Γ₈⊗(e + t₂) Jahn–Teller model: lowest level of a sector

An electronic quartet is coupled to five degenerate vibrations aᵢ through Hermitian 4×4 matrices with ΓᵢΓₖ + ΓₖΓᵢ = 2δᵢₖ. Their number of quanta, N = Σaᵢ†aᵢ, has no cut-off, and in units of one quantum
H = N + 1.5ΣᵢΓᵢ(aᵢ + aᵢ†).
Enclose the lowest energy E among the states that H connects to a state with no quanta.

Bounds are rounded outwards (lower ones down, upper ones up). Gaps, misses and percentage errors come from the printed numbers.

With A = ΣΓᵢaᵢ, anticommutation gives AA† + A†A = 2N + 5. So repeated A† generates a chain from N = 0, along which A†A takes the values 0, 5, 2, 7, 4, …. In this chain d(n) = ⟨n|H|n⟩ and β(n) = ⟨n−1|H|n⟩², counting sites from 0.
d(2j) = 2j, β(2j) = 2.25(2j).
d(2j+1) = 2j + 1, β(2j+1) = 2.25(2j+5).
Thus d = 0, 1, 2, 3, 4, 5, 6, 7, … and β = 0, 11.25, 4.5, 15.75, 9, 20.25, 13.5, 24.75, ….

For any weight q > 0, a link can lower the energy by at most qψ(n)² + (β/q)ψ(n−1)², by a completed square. So H ≥ diag R, with R(n) = d(n) − q(n) − β(n+1)/q(n+1) and q(0) = 0. The weights q(2j) = 2j and q(2j+1) = 0.6(2j+5) give
R(2j) = 2j − 2j − 3.75 = −3.75,
R(2j+1) = 2j + 1 − 0.6(2j+5) − 2.25 = 0.8j − 4.25.
So R = −3.75, −4.25, −3.75, −3.45, −3.75, … and E ≥ R(1) = −4.25.

Now keep sites 0 to 9 exact. For the tail, q(2j) = 0.9(2j) and q(2j+1) = 0.625(2j+5) give
R(2j) = 2j − 0.9(2j) − 3.6 = 0.2j − 3.6,
R(2j+1) = 2j + 1 − 0.625(2j+5) − 2.5 = 0.75j − 4.625.
Beyond site 9, R(n) ≥ R(10) = −2.6 ≥ x = −3.764, so there the pivots of H − x, eliminated inwards by p(n) = d(n) − x − β(n+1)/p(n+1), are at least q(n). From q(10) = 9, rounding down:
p(9): 12.764 − 22.5/9 → 10.264
p(8): 11.764 − 29.25/10.264 → 8.914
p(7): 10.764 − 18/8.914 → 8.744
p(6): 9.764 − 24.75/8.744 → 6.933
p(5): 8.764 − 13.5/6.933 → 6.816
p(4): 7.764 − 20.25/6.816 → 4.793
p(3): 6.764 − 9/4.793 → 4.886
p(2): 5.764 − 15.75/4.886 → 2.54
p(1): 4.764 − 4.5/2.54 → 2.992
p(0): 3.764 − 11.25/2.992 → 0.003
All are positive, so E ≥ −3.764. The state ψ = (45, −50, 42, −34, 21, −14, 7, −4, 2, −1) has Σψ² = 8152 and Σdψ² = 2500 + 3528 + 3468 + 1764 + 980 + 294 + 112 + 32 + 9 = 12687, and the links subtract 2(2250√11.25 + 2100√4.5 + 1428√15.75 + 714√9 + 294√20.25 + 98√13.5 + 28√24.75 + 8√18 + 2√29.25) ≥ 43355.6, so ⟨H⟩ ≤ (12687 − 43355.6)/8152 ≤ −3.762.

The coupling lowers the level by S = d(0) − E ≈ 3.76. Each row is a separate certificate, whose pivots keep more digits than the worked ones.
last site kept | lower (pivots) | upper (chain cut there) | gap/S | time
1 | −4.19 | −2.89 | 0.35 | 3 ms
3 | −3.88 | −3.56 | 0.085 | 3 ms
5 | −3.779 | −3.730 | 0.013 | 4 ms
8 | −3.7632 | −3.7617 | 4.0e-4 | 3 ms
11 | −3.762688 | −3.762677 | 2.9e-6 | 3 ms
14 | −3.762685021 | −3.762684963 | 1.5e-8 | 3 ms

The bound −4.25 misses by 13% of S, of which 86% is ⟨R⟩ − R(1) and 14% the dropped squares. Uncertified, ⟨N⟩ ≈ 1.57.

Second-order perturbation theory about site 0 gives 0 − 11.25/1 ≈ −11.250, which is too low by 199% of S. Fourth order adds (11.25/1²)(11.25/1 − 4.5/2) ≈ 101.250, and the sum, 90.000, is too high by 2494% of S.

With the couplings scaled by λ, new round weights, and the miss and S taken from each row's upper bound:
λ | bound from the least R | E | its miss/S
0.25 | −0.5625 | [−0.5088, −0.5087] | 11%
0.5 | −1.5000 | [−1.4299, −1.4298] | 4.9%
1.5 | −8.10 | [−6.85, −6.84] | 18%
2 | −12.00 | [−10.89, −10.88] | 10%
3 | −23.75 | [−22.20, −22.19] | 7.0%